Quantum Max Cut on a graph with 8 vertices and 12 edges, with weights

On 8 qubits, hᵢⱼ = (1 − SWAPᵢⱼ)/2 projects on a singlet. Bound the top eigenvalue λ of Σ w hᵢⱼ over the 12 edges:
w = 3 on 4–5, 7–8
w = 2 on 3–4, 5–7, 5–8, 6–7
w = 1 on 1–2, 1–3, 2–3, 2–4, 3–8, 5–6

Bounds are rounded outwards (lower ones down, upper ones up). Percentages come from the printed bounds, and the share of λ that the matching achieves is rounded down.

Any state's score bounds λ from below. A maximum cut, {1,4,6,8} | {2,3,5,7}, misses 2–3, 5–7, and scores 17/2 as a product state. Singlets on the matching 1–3, 4–5, 7–8 leave 1/4 on the other edges, and score 7 + 13/4 = 10.25.

From above, a star of d edges has Σh ≤ (d+1)/2, so the positive parts of 2⟨h⟩ − 1 form a fractional matching. Its dual, yᵢ + yⱼ ≥ w with y = 2 on {4,7}, 1 on {5,8} and 1/2 on {1,2,3} (0 elsewhere), gives λ ≤ (20 + 7.5)/2 = 13.75.

Squares of Hermitian operators are nonnegative, and expand by h² = h and {hᵢⱼ, hᵢₖ} = (hᵢⱼ + hᵢₖ − hⱼₖ)/2.
  (2 − (h₂₄ + h₃₄ + h₄₅))² = 4 − 2(h₂₄ + h₃₄ + h₄₅) − 0.5(h₂₃ + h₂₅ + h₃₅), weight 16
  (9 − 2h₂₄ − 5h₃₄ − 6h₄₅)² = 81 − 21h₂₄ − 45h₃₄ − 51h₄₅ − 5h₂₃ − 6h₂₅ − 15h₃₅, weight 11
  (5 − 3h₄₅ − 2(h₅₆ + h₅₈) − h₅₇)² = 25 − 13.5h₄₅ − 10(h₅₆ + h₅₈) − 5.5h₅₇ − 3(h₄₆ + h₄₈) − 1.5h₄₇ − (h₆₇ + h₇₈) − 2h₆₈, weight 15
  (5 − 2h₅₇ − 3(h₆₇ + h₇₈))² = 25 − 10h₅₇ − 13.5(h₆₇ + h₇₈) − 3(h₅₆ + h₅₈) − 4.5h₆₈, weight 38
  (2 − (h₃₈ + h₅₈ + h₇₈))² = 4 − 2(h₃₈ + h₅₈ + h₇₈) − 0.5(h₃₅ + h₃₇ + h₅₇), weight 132
  (3 − 2(h₁₂ + h₁₃ + h₂₃))² = 9 − 6(h₁₂ + h₁₃ + h₂₃), weight 44
The weighted sum is ≥ 0, with constant 16×4 + 11×81 + 15×25 + 38×25 + 132×4 + 44×9 = 3204. Dropping non-edges, each coefficient of −h should reach 264w:
  1–2: 44×6 = 264
  1–3: 44×6 = 264
  2–3: 16×0.5 + 11×5 + 44×6 = 327
  2–4: 16×2 + 11×21 = 263, short by 1
  3–4: 16×2 + 11×45 = 527, short by 1
  3–8: 132×2 = 264
  4–5: 16×2 + 11×51 + 15×13.5 = 795.5
  5–6: 15×10 + 38×3 = 264
  5–7: 15×5.5 + 38×10 + 132×0.5 = 528.5
  5–8: 15×10 + 38×3 + 132×2 = 528
  6–7: 15×1 + 38×13.5 = 528
  7–8: 15×1 + 38×13.5 + 132×2 = 792
Since h ≤ 1, λ ≤ (3204 + 2)/264 < 12.1440.

Diagonalization certifies 11.84101 ≤ λ ≤ 11.84102. Measured from the lower end, the stars are 16% off and these squares 2.6%. At level k of a hierarchy, a semidefinite program finds the best sum of squares of degree-k polynomials in Paulis or swaps:
  Pauli level 1 (28 moments): λ ≤ 15.5001, 31% off
  swap level 1 (238 moments): λ ≤ 11.8510, 0.084% off
  Pauli level 2 (238 moments, 0.1 s): λ ≤ 11.84138, 0.0031% off
  swap level 1 plus products of two edges (584 moments, 0.5 s): λ ≤ 11.84102, <0.001% off

Uncertified ⟨h⟩ at swap level 1 (in brackets, the top eigenstate): 0.94 (0.96) on 1–2, 0.45 (0.43) on 1–3, 0.10 (0.10) on 2–3, 0.43 (0.41) on 2–4, 0.69 (0.70) on 3–4, 0.62 (0.62) on 3–8, 0.77 (0.77) on 4–5, 0.52 (0.53) on 5–6, 0.11 (0.10) on 5–7, 0.60 (0.60) on 5–8, 0.79 (0.80) on 6–7, 0.70 (0.70) on 7–8. The relaxation puts 7.503 on the 21 pairs within {1…5,7,8}, where a total spin ≥ 1/2 allows (7 − 1)(7 + 3)/8 = 7.5. That constraint alone gives 11.8509, closing 1% of the gap.

Total spin 4 scores 0. For each lower total spin S, the top eigenvalue, and its bound from swap level 1 with ⟨hS²⟩ = S(S+1)⟨h⟩ imposed:
  S = 3, irrep [7,1], dimension 8 − 1 = 7: 5.601; bound 5.602
  S = 2, irrep [6,2], dimension 28 − 8 = 20: 9.449; bound 9.492
  S = 1, irrep [5,3], dimension 56 − 28 = 28: 11.108; bound 11.250
  S = 0, irrep [4,4], dimension 70 − 56 = 14: 11.841; bound 11.845
Only S = 0 has a bound reaching λ.

By the printed squares alone, the matching achieves 10.25/12.1440 ≥ 84.4% of λ.